Temple and Lehmann bounds for a charge screened by an exponential cloud in the s wave

In the continuum in three dimensions, H = −½∇² + V(r) in atomic units, with V(r) = −(1/r + 0.5)e^(−r). Bound the lowest level E with ℓ = 0, using N-term polynomials in r times r e^(−0.9r) or in r² times r e^(−0.175r²) as reduced radial functions. Errors are relative to the binding energy.

Bounds are rounded outwards (lower ones down, upper ones up). Errors and the gap come from the printed numbers.

Temple's bound, E ≥ ⟨H⟩ − σ²/(ρ − ⟨H⟩) with σ² = ⟨H²⟩ − ⟨H⟩², follows from (H − E)(H − ρ) ≥ 0. It needs a ρ above ⟨H⟩ and no higher than the rest of this sector's spectrum. Bargmann's limit on the number of levels, ∫ r max(−V, 0) dr/0.5 ≈ 3.000, doesn't exclude a second one, but a validated node count does, so ρ = 0. For reference, node counting gives −0.103587627 < E < −0.103587626. The tables give the N-term Ritz upper bound, that state's variance and Temple bound, and Lehmann's lower bound. Brackets give errors from the middle of the node count's interval.

For u = r e^(−0.9r), Hu/u = 0.9/r − 0.405 − e^(−r)/r − 0.5e^(−r). ⟨1/r⟩ = 0.9, ⟨e^(−r)/r⟩ = 729/1960 ≈ 0.3719388 and ⟨e^(−r)⟩ = 729/2744 ≈ 0.2656706, so ⟨H⟩ ≈ −0.0997741. The square is 0.81/r² − 0.729/r + 0.164025 − 1.8e^(−r)/r² − 0.09e^(−r)/r + 0.405e^(−r) + e^(−2r)/r² + e^(−2r)/r + 0.25e^(−2r), so ⟨H²⟩ ≈ 1.3122000 − 0.6561000 + 0.1640250 − 1.8745714 − 0.0334745 + 0.1075966 + 0.7673684 + 0.2019391 + 0.0265709 ≈ 0.015554 and σ² ≈ 0.005599. Temple subtracts 0.005599/0.09977 ≈ 0.05612.
With u normalized and ru added, the matrices of 1, H and H² are S ≈ [[1, 1.66667], [1.66667, 3.7037]], H ≈ [[−0.0997741, −0.182994], [−0.182994, 0.0120337]] and G ≈ [[0.0155541, 0.068558], [0.068558, 0.755795]]. From the unrounded entries, Ritz's equation is λ² − 0.272679λ − 0.0374625 ≈ 0. Lehmann's bound, the best Temple bound in the span, is the root below ρ of det(G − ρH − λ(H − ρS)), here λ² − 1.44519λ − 0.203401 ≈ 0.
N | Ritz | its σ² | its Temple bound | Lehmann
1 | −0.0997 (3.8%) | 0.00560 | −0.156 (51%) | −0.156 (51%)
2 | −0.1004 (3.1%) | 0.00953 | −0.196 (89%) | −0.130 (25%)
3 | −0.103533 (0.053%) | 0.0000289 | −0.10382 (0.22%) | −0.103635 (0.046%)
4 | −0.103562 (0.025%) | 0.0000726 | −0.10427 (0.66%) | −0.103635 (0.046%)
6 | −0.10358748 (0.00014%) | 1.24×10⁻⁶ | −0.103600 (0.012%) | −0.1035926 (0.0048%)
8 | −0.103587615 (0.000011%) | 6.20×10⁻⁷ | −0.1035937 (0.0059%) | −0.10358839 (0.00074%)
At N = 8 (70 ms), the Ritz state's innermost 1% of probability carries 90% of σ², and its outermost 1% carries under 1%.

For u = r e^(−0.175r²), Hu/u = 0.525 − 0.06125r² − e^(−r)/r − 0.5e^(−r). ⟨r²⟩ = 30/7 ≈ 4.285714, ⟨e^(−r)/r⟩ ≈ 0.1936501 and ⟨e^(−r)⟩ ≈ 0.1972650, so ⟨H⟩ ≈ −0.0297826. The square is 0.275625 − 0.0643125r² + 0.0037515625r⁴ − 1.05e^(−r)/r − 0.525e^(−r) + 0.1225r e^(−r) + 0.06125r²e^(−r) + e^(−2r)/r² + e^(−2r)/r + 0.25e^(−2r), so ⟨H²⟩ ≈ 0.275625 − 0.275625 + 0.114844 − 0.203333 − 0.103564 + 0.033256 + 0.028028 + 0.205096 + 0.081570 + 0.014984 ≈ 0.17088 and σ² ≈ 0.16999. Temple subtracts 0.16999/0.029783 ≈ 5.708.
Adding r²u gives S ≈ [[1, 4.28571], [4.28571, 30.6122]], H ≈ [[−0.0297826, −0.125276], [−0.125276, 4.00213]] and G ≈ [[0.170881, 0.21073], [0.21073, 3.53054]]. From the unrounded entries, Ritz's equation is λ² − 0.340078λ − 0.0110159 ≈ 0. Lehmann's is λ² + 4.68194λ − 4.14340 ≈ 0.
N | Ritz | its σ² | its Temple bound | Lehmann
1 | −0.02978 (71%) | 0.1700 | −5.74 (5440%) | −5.74 (5440%)
2 | −0.02978 (71%) | 0.1705 | −5.76 (5460%) | −5.45 (5160%)
3 | −0.0667 (36%) | 0.172 | −2.65 (2460%) | −2.13 (1960%)
4 | −0.068 (34%) | 0.184 | −2.78 (2580%) | −2.10 (1930%)
6 | −0.0805 (22%) | 0.1947 | −2.50 (2310%) | −1.64 (1480%)
8 | −0.0867 (16%) | 0.200 | −2.40 (2220%) | −1.43 (1280%)
At N = 8 (1.3 s), the Ritz state's innermost 1% of probability carries 81% of σ², and its outermost 1% carries 1%.

With ρ = 0, the tables give at best −0.10358839 ≤ E ≤ −0.103587615, a gap of 0.00075%.